Bounds on the strength of the ¹A′ → ¹A″ line of H₃S⁺

H₃S⁺ has three equal bonds from S, spaced evenly about the z axis at the polar angle ∠HSz, one of them in the yz plane. It has S–H = 1.37 Å and ∠HSz = 58°. Ĥ is the Coulomb Hamiltonian of 8 electrons (10 more are frozen) in 7 orbitals: 4a₁² 2e⁴ 5a₁² of Hartree–Fock (RHF) in cc-pVDZ, and the 3 virtual combinations closest to the STO-3G space. Its rounded integrals define a finite-basis problem, not the continuum one. Energies are in mEh, with totals counted from E(RHF) = −398.973 Eh. The Fock levels are 4a₁ −1334 (72% on S), 2e −895 (53% on S), 5a₁ −785 (87% on S), 3e 56 (53% on H) and 6a₁ 153 (59% on H). Percentages are uncertified weights of orbitals on sets of like atoms and, below, of vectors in excitations i → a of the RHF determinant (only the largest are listed). The active orbitals are then relaxed to minimize the mean energy of the two states below (CASSCF), and keep their names.

ψ₀ is the lowest of 260 ¹A′ states and ψ₁ the lowest of 230 ¹A″ states (in Cs), ω above it. In the full point group, either may be one component of a degenerate level. Bound T = |⟨ψ₁|Σx|ψ₀⟩|, with the sum over electrons, in bohr, and this component's oscillator strength f = ⅔ωT² (ω in Eh), given sharp floors under the next level of each symmetry. The trial pairs φ₀, φ₁ start from the determinant with RHF's occupations and its best combination of single excitations (rank 0/1), and are improved by configuration interaction up to the given excitation ranks. Bounds are rounded outwards. Widths are taken from the printed bounds; other table entries, intermediate steps and diagnostics use unrounded values.

As an exception, the bounds on f come from the printed ones on T and ω. The sines s₀ and s₁ and the margin e are rounded up, and the percentage after “at least” down.

ψ₁ is 87% 5a₁ → 3e and 6.7% 2e → 3e. The second levels, rounded down and proved by untimed Cholesky factorizations, are β = 416 for ¹A′ (71% 5a₁ → 3e) and 431 for ¹A″ (89% 2e → 3e). Filling the highest eigenvalues of x in these orbitals, 1.9, 1.01, 0 and 0, with 8 electrons gives ‖Σx‖ ≤ 5.9.

A trial state with mean energy E and spread σ is within an angle tan θ ≤ σ/(β − E) of its target; call the resulting sines s₀ and s₁. Let t = |⟨φ₁|Σx|φ₀⟩|, and let Δ_j = √(‖Σx φ_j‖² − t²) be the size of whatever else the operator makes of φ_j. Splitting each ψ along and across its φ, Cauchy–Schwarz puts T within e = s₁Δ₀ + s₀Δ₁ + s₀s₁‖Σx‖ of t cos θ₀ cos θ₁.

At rank 4/5, tan θ₀ ≤ 5.838/(416 + 47.117) and tan θ₁ ≤ 4.425/(431 − 328.630), so s₀ = 0.0127 and s₁ = 0.0432. There t = 0.6005, Δ₀ = 1.75 (59% 2e → 3e and 31% 2e → 6a₁) and Δ₁ = 1.79 (27% 5a₁² → 3e² and 21% 2e 5a₁ → 3e²). So e = 0.0432×1.75 + 0.0127×1.79 + 0.0127×0.0432×5.9 ≈ 0.102, and T lies between 0.9990×0.6005 − e and 0.6005 + e, in [0.49, 0.71]. Temple's corrections σ²/(β − E) are 0.0736 and 0.191, which put ω in [375.55, 375.83] about E₁ − E₀ = 375.747.
trial pair | dimensions | ms | t | Δ₀ | Δ₁ | s₀ | s₁ | T | ω | f
rank 0/1 | 1/5 | 0.2 | 0.7081 | 1.93 | 2.06 | 0.524 | 0.988 | [0, 6.8] | [−1239, 544] | ≤ 17
rank 2/3 | 51/121 | 1 | 0.6049 | 1.76 | 1.81 | 0.123 | 0.506 | [0, 2.1] | [341, 384] | [0, 1.2]
rank 3/4 | 134/198 | 3 | 0.6033 | 1.76 | 1.79 | 0.115 | 0.214 | [0, 1.4] | [369, 381] | [0, 0.50]
rank 4/5 | 222/227 | 5 | 0.6005 | 1.75 | 1.79 | 0.0127 | 0.0432 | [0.49, 0.71] | [375.55, 375.83] | [0.060, 0.127]
rank 5/6 | 253/230 | 6 | 0.6005 | 1.75 | 1.79 | 0.0108 | <10⁻⁷ | [0.581, 0.620] | [375.744, 375.799] | [0.084, 0.097]

At rank 4/5, 74% of e comes from the upper state's angle alone; the upper state is 102 below its β, and the lower one 463. At rank 5/6, where one trial state is all but exact, T's interval, of first order in the errors, is 6.5% of its middle wide, while ω's, of second order, is 0.015%. This space has no diffuse or outer correlating orbitals, so the real line can lie far from the model's. The starting pair gives f = 0.129, at least 32% too high.

Varying S–H, with new orbitals, rank 5/6 gives:
S–H | upper state | s₀ | s₁ | T | ω
1.20 Å | 91% 5a₁ → 3e | 0.00548 | <10⁻⁷ | [0.597, 0.617] | [421.592, 421.610]
1.37 Å | 87% 5a₁ → 3e | 0.0108 | <10⁻⁷ | [0.581, 0.620] | [375.744, 375.799]
1.60 Å | 79% 5a₁ → 3e | 0.0293 | <10⁻⁷ | [0.49, 0.60] | [309.07, 309.39]
1.80 Å | 70% 5a₁ → 3e | 0.0680 | <10⁻⁷ | [0.29, 0.55] | [250.8, 252.2]
2.20 Å | 37% 5a₁ → 3e and 22% 2e → 6a₁ | 0.279 | <10⁻⁷ | [0, 0.61] | [150, 164]

The energy ω falls at each step from 1.20 Å to 2.20 Å.